Second-order bounds on the dipole moment μ_z of iodine monochloride

Iodine monochloride, ICl, has a bond of 2.35 Å, with z pointing from I to Cl. Ĥ is the Coulomb Hamiltonian of 10 electrons (32 more are frozen) in 8 orbitals: 9σ² 4π⁴ 5π⁴ of Hartree–Fock (RHF) in def2-TZVP (whose core potential replaces a further 28 electrons, not counted in the labels), and the span of their 3 most occupied MP2 natural virtuals. Its rounded integrals define a finite-basis problem, not the continuum one. Energies are in Eh, with totals counted from E(RHF) = −756.165 Eh. The Fock levels are 9σ −0.527, 4π −0.507, 5π −0.389, 10σ 0.073 and 6π 0.464. Percentages are uncertified weights of vectors in excitations i → a of the RHF determinant (only the largest are listed).

ψ is the lowest of 326 ¹A₁ states (in C₂v), and A is the dipole moment μ_z, Σqz over all charges q, about the centre of nuclear charge (in D). Operators are projected on these states. Enclose ⟨A⟩ in ψ with a width quadratic in the error of the trial states φ: the normalized Møller–Plesset wavefunctions through a given order. A sharp floor under the second level may be used. Bounds are rounded outwards. Widths are taken from the printed bounds; other table entries, intermediate steps and diagnostics use unrounded values.

As exceptions, shares of the width and ratios quoted in the text come from the printed numbers. The bound s on the sine of φ's angle to ψ is rounded up.

The one-electron matrix of A has the rounded eigenvalues −9.42 (×2), −8.1, −4.14 (×2), 2.34, 3.56 (×2), and the frozen electrons add 28.46. Filling the unrounded ones from either end with 5 pairs gives A₋ = −42 ≤ A ≤ A₊ = 30.9. The second ¹A₁ level (63% 5π² → 10σ²), rounded down, is β = 0.309. A verified Cholesky factorization of Ĥ − β plus a rank-one term proves that only ψ lies below it (this step needs the whole matrix, and is not timed below). Let E and a be the means in φ, r = (Ĥ − E)φ, σ = ‖r‖ and f = (A − a)φ. By Temple and Eckart, the sine of φ's angle to ψ is at most s = σ/√(σ² + (β − E)²).

For x ⊥ φ, subtracting [Ĥ, |x⟩⟨φ| − |φ⟩⟨x|] from A leaves ⟨A⟩ unchanged since ψ is an eigenstate (the hypervirial theorem). In φ, the mean becomes a′ = a − 2⟨r, x⟩ and the spread ρ = ‖f − Kx‖, where K is Ĥ − E projected off φ. Splitting ψ along and across φ then puts ⟨A⟩ between a′ ∓ 2sρ + s²(A∓ − a′ ∓ 2σ‖x‖), and solving Kx ≈ f removes the term linear in s.

Order 3 has E = −0.0453 and σ = 0.007404, so s = 0.007404/√(0.007404² + 0.3543²) ≈ 0.0209. It has a = −1.2957, ‖f‖ = 7.923 and ⟨r, f⟩ = 0.000438. On f, K has mean 0.63719 and root mean square 0.64968, so the best multiple is x = (0.63719/0.64968²) f = 1.51 f, with ρ = 7.923×√(1 − (0.63719/0.64968)²) ≈ 1.55. With x minimizing ρ among m vectors f, Kf, …:
m | ms | ρ | ‖x‖ | a′ | 2sρ | lower | upper
0 | – | 7.92 | 0 | −1.2957 | 0.331 | −1.65 | −0.95
1 | 0.5 | 1.55 | 12.0 | −1.2971 | 0.0646 | −1.38 | −1.21
2 | 2 | 0.879 | 12.7 | −1.2966 | 0.0367 | −1.36 | −1.24
4 | 4 | 0.298 | 13.3 | −1.2941 | 0.0125 | −1.325 | −1.267
8 | 7 | 0.0134 | 13.4 | −1.2928 | 0.000562 | −1.312 | −1.278
16 | 9 | 4.72×10⁻⁵ | 13.4 | −1.2928 | 1.97×10⁻⁶ | −1.311 | −1.278

At m = 8 the bounds are −1.2928 − 0.000562 − 0.000437×(40.71 + 0.20) and −1.2928 + 0.000562 + 0.000437×(32.19 + 0.20). The two terms in ρ are then 3.3% of the width, against 95% at m = 0. The last x is 70% 9σ → 10σ and 23% 5π → 6π, and its largest contributions to a′ − a are −0.0099 (5π → 6π), 0.0079 (9σ → 10σ) and 0.0039 (9σ² → 10σ²).

Diagonalization gives −1.29284, from which these errors are counted. Each row uses the first m within 15% of its best width, and the last column divides its width by 0.142, the distance from RHF's −1.435 to the uncertified true −1.293 (A₋ or A₊ marks a bound no better than that):
φ | dimension | σ | s | error of a | of the last a′ | width at m = 0 | m used | lower | upper | relative width
RHF | 1 | 0.238 | 0.611 | −0.14 | −0.027 | 52 | 2 | −22 | 16 | 270
order 1 | 43 | 0.0679 | 0.190 | −0.082 | 0.0027 | 8.9 | 4 | −3.1 | 0.2 | 23
order 2 | 249 | 0.0201 | 0.0568 | −0.0062 | 3.2×10⁻⁵ | 2.2 | 8 | −1.43 | −1.18 | 1.8
order 3 | 326 | 0.00740 | 0.0209 | −0.0029 | 1.7×10⁻⁵ | 0.70 | 8 | −1.312 | −1.278 | 0.24
order 4 | 326 | 0.00278 | 0.00785 | −0.0022 | −1.3×10⁻⁶ | 0.27 | 8 | −1.2956 | −1.2906 | 0.035
order 6 | 326 | 0.000502 | 0.00142 | −0.00019 | −1.0×10⁻⁶ | 0.046 | 16 | −1.29292 | −1.29277 | 0.0011

From order 1 to order 6, s falls 130-fold, the plain width 190-fold and the corrected one 22000-fold. The RHF value, −1.435198, is first excluded by order 2, and order 6 proves that correlation in this space raises ⟨A⟩ by 0.14227 to 0.14243 D. ⟨A⟩ is negative, as order 2 is the first to prove, so that the Cl end is the negative one. Of the uncertified shift, 0.142, changes of occupation (chiefly 9σ −0.046, 4π −0.014, 5π −0.018, 10σ +0.047 and 6π +0.031) supply 0.023. The other 0.119 is off-diagonal, A_pq times the density matrix, with its largest terms from 5π–6π (4×3.05×(−0.0117) ≈ −0.14), 9σ–10σ (2×5.13×0.0133 ≈ 0.14) and 4π–5π (4×4.29×0.00417 ≈ 0.072).

Changing I–Cl from 2.35 Å, with new orbitals, order 6 gives:
I–Cl | RHF | range | s | m | ρ | a′ | lower | upper
2.00 Å | −0.3 | [−36.4, 28.2] | 0.00064 | 16 | 5.0×10⁻⁶ | −0.313260 | −0.313275 | −0.313248
2.70 Å | −2.37 | [−48.4, 32.9] | 0.0044 | 16 | 0.00059 | −1.8633 | −1.8642 | −1.8626
3.20 Å | −3.46 | [−60.3, 34] | 0.026 | 8 | 0.087 | −1.715 | −1.759 | −1.686

So ⟨A⟩ is lower at 2.70 Å than at any other value shown.